Cutting a C₂₀H₁₄ dication with four hexagons into fragments: lower bounds in the extended Hubbard model

The neutral parent is C₂₀H₁₄, with the SMILES C=C1C=CC2=CC(=C)C3=C(C=CC4=CC=CC=C43)C2=C1. Its 20 carbons, numbered in that order, have one π orbital each, and the 23 bonds are 1–2–…–8, 9–10–…–18, 19–20, 2–20, 5–19, 7–9, 9–18, 10–19 and 13–18. The Hamiltonian is H = −t Σ hᵢⱼ + U Σ nᵢ↑nᵢ↓ + V Σ (nᵢ − 1)(nⱼ − 1), where hᵢⱼ = Σσ (c†ᵢσ cⱼσ + h.c.) hops along a bond. Here t = 1, U = 4 and V = 1 on the bonds, so energies are in units of t.

We bound E₀, the lowest energy of this finite lattice model with 18 π electrons, using interacting pieces of at most six atoms.

Bounds are rounded outwards (lower ones down, upper ones up). Gaps and percentages come from the printed numbers.

From above, the best determinant found, with Sᶻ = 1, gives −14.735 and a matrix-product state of bond dimension 300 gives E₀ ≤ −17.096, with a hopping energy of −23.6. For a lower bound, put xᵢ = nᵢ − 1 and qᵢ = xᵢ²/2. Since Σxᵢ = −2, the on-site terms equal 4Σqᵢ − 4, and any multiple μ(Σxᵢ + 2) can be subtracted. If H is cut into pieces, E₀ is at least the sum of their lowest eigenvalues, each taken over all electron numbers N and spins S (Anderson's bound).

Start with the bonds. Each term is shared equally among those of the 23 pieces that contain it. Here μ = −3, which leaves a constant of 2. Like pieces share a row.

piece | how many | N, S | energy ≥
−h₁₂ + 4q₁ + (4/3)q₂ + 3x₁ + x₂ + x₁x₂ | 2 | 2, 0 | −1.766
−h₂₃ + (4/3)q₂ + 2q₃ + x₂ + (3/2)x₃ + x₂x₃ | 10 | 2, 0 | −1.739
−h₃₄ + 2(q₃ + q₄) + (3/2)(x₃ + x₄) + x₃x₄ | 5 | 2, 0 | −1.562
−h₅,₁₉ + (4/3)(q₅ + q₁₉) + x₅ + x₁₉ + x₅x₁₉ | 6 | 2, 0 | −1.841

So E₀ ≥ 2 − 2×1.766 − 10×1.739 − 5×1.562 − 6×1.841 = −37.778. The pieces' ground states disagree: ⟨q₂⟩ is 0.220 in {2, 3} but 0.255 in {1, 2} (the trial state has 0.180). Moving a little of a term to the piece where it contributes the higher energy raises the sum.

The next table tunes the shares, then adds a free-electron piece that spans the whole graph (its minimum is −Σ|one-electron levels|), and then lets overlapping pieces trade terms Sᵢ·Sⱼ, xᵢxⱼ and longer hops that cancel in the sum. Each entry has its own tuned μ. A piece that lies inside a larger one is dropped. A linking piece is a bond that those rings miss, with its neighbours if that makes at most six.

pieces | how many | atoms in each | equal | tuned | free piece | trades | gap/hopping energy | seconds
bonds | 23 | 2 | −37.66 | −37.26 | −24.97 | −24.97 | 33% | 6.1
stars (an atom and its neighbours) | 18 | 3–4 | −23.03 | −20.86 | −20.77 | −20.22 | 13% | 9.5
connected triples | 34 | 3 | −26.26 | −24.64 | −22.55 | −21.88 | 20% | 18
hexagons with linking pieces | 6 | 4–6 | −22.14 | −21.10 | −20.23 | −19.89 | 12% | 23
connected sets of four | 57 | 4 | −25.83 | −20.38 | −20.34 | −19.74 | 11% | 170
bonds with all their neighbours | 21 | 4–6 | −22.75 | −19.71 | −19.70 | −18.97 | 7.9% | 95

For the bonds with all their neighbours, the three steps remove 54%, 0.2% and 13% of the equal shares' gap. The connected sets of four end above the hexagons with linking pieces, although the latter have up to six atoms.

Here is a whole certificate on the hexagons with linking pieces, with the shares from the column “free piece” rounded. Here μ = −1.45, which leaves a constant of −1.1. A piece's slack is its mean in the trial state less its bound.

piece | copies | N, S | energy ≥ | slack
−0.95h₁₂ − 0.55(h₂₃ + h₂,₂₀) + 4q₁ + 3.2q₂ + 0.55q₃ + 0.8q₂₀ + 1.45x₁ + 1.1x₂ + 0.15x₃ + 0.25x₂₀ + x₁x₂ + 0.55x₂x₃ + 0.6x₂x₂₀ | 1 | 4, 1 | −1.567 | 0.166
−0.4h₂₃ − 0.35h₂,₂₀ − 0.95h₃₄ − 0.65h₄₅ − 0.3h₅,₁₉ − 0.45h₁₉,₂₀ + 0.8q₂ + 3.45q₃ + 4q₄ + 2.05q₅ + 2.45q₁₉ + 3.2q₂₀ + 0.35x₂ + 1.25x₃ + 1.4x₄ + 0.55x₅ + 0.8x₁₉ + 1.1x₂₀ + 0.45x₂x₃ + 0.4x₂x₂₀ + x₃x₄ + x₄x₅ + x₁₉x₂₀ + 0.65x₅x₁₉ | 1 | 5, 1/2 | −2.165 | 0.451
−0.55h₅₆ − 0.25h₅,₁₉ − 0.3h₆₇ − 0.1(h₇₉ + h₁₀,₁₉) − 0.15h₉,₁₀ + 1.95q₅ + 3.4q₆ + 0.55q₇ + 0.65q₉ + 1.3q₁₀ + 1.55q₁₉ + 0.75x₅ + 1.15x₆ + 0.2(x₇ + x₉) + 0.4x₁₀ + 0.45x₁₉ + x₅x₆ + x₁₀x₁₉ + 0.35x₅x₁₉ + 0.4x₆x₇ + 0.25x₇x₉ + 0.15x₉x₁₀ | 1 | 6, 0 | −0.949 | 0.506
−0.5h₆₇ − 0.9h₇₈ − 0.55h₇₉ + 0.6q₆ + 3.45q₇ + 4q₈ + 0.8q₉ + 0.25(x₆ + x₉) + 1.15x₇ + 1.45x₈ + 0.6x₆x₇ + x₇x₈ + 0.75x₇x₉ | 1 | 3, 1/2 | −1.452 | 0.178
−0.35(h₉,₁₀ + h₉,₁₈) − 0.65h₁₀,₁₁ − 0.85h₁₁,₁₂ − 0.7h₁₂,₁₃ − 0.3h₁₃,₁₈ + 2.55q₉ + 2.7q₁₀ + 4(q₁₁ + q₁₂) + 1.9q₁₃ + 1.75q₁₈ + 0.85x₉ + 0.9x₁₀ + 1.35x₁₁ + 1.4x₁₂ + 0.7x₁₃ + 0.65x₁₈ + 0.85x₉x₁₀ + x₉x₁₈ + x₁₀x₁₁ + x₁₁x₁₂ + x₁₂x₁₃ + 0.4x₁₃x₁₈ | 1 | 6, 0 | −2.169 | 0.584
−0.7h₁₃,₁₄ − 0.4h₁₃,₁₈ − 0.95(h₁₄,₁₅ + h₁₅,₁₆ + h₁₆,₁₇) − 0.65h₁₇,₁₈ + 2.1q₁₃ + 4(q₁₄ + q₁₅ + q₁₆ + q₁₇) + 2.25q₁₈ + 0.65x₁₃ + 1.4(x₁₄ + x₁₅ + x₁₆ + x₁₇) + 0.7x₁₈ + x₁₃x₁₄ + x₁₄x₁₅ + x₁₅x₁₆ + x₁₆x₁₇ + x₁₇x₁₈ + 0.6x₁₃x₁₈ | 1 | 6, 0 | −3.278 | 0.314
−0.05(h₁₂ + h₂₃ + h₃₄ + h₁₄,₁₅ + h₁₅,₁₆ + h₁₆,₁₇) − 0.1(h₂,₂₀ + h₇₈) − 0.35(h₄₅ + h₇₉ + h₁₀,₁₁ + h₁₇,₁₈) − 0.45(h₅₆ + h₅,₁₉) − 0.2h₆₇ − 0.5h₉,₁₀ − 0.65h₉,₁₈ − 0.9h₁₀,₁₉ − 0.15h₁₁,₁₂ − 0.3(h₁₂,₁₃ + h₁₃,₁₄ + h₁₃,₁₈) − 0.55h₁₉,₂₀ + 0.05(x₃ + x₄ + x₆ + x₁₂ + x₁₄ + x₁₅ + x₁₆ + x₁₇) + 0.15(x₅ + x₉ + x₁₀) + 0.1(x₇ + x₁₁ + x₁₃ + x₁₈ + x₂₀) + 0.2x₁₉ | 1 | free | −7.625 | 1.010

So E₀ ≥ −1.1 − 1.567 − 2.165 − 0.949 − 1.452 − 2.169 − 3.278 − 7.625 = −20.305. The slacks add up to 3.209, which is this certificate's gap, and 31% of that lies in the free piece. The best entry in the table of all the cuts gives −18.97 ≤ E₀ ≤ −17.096.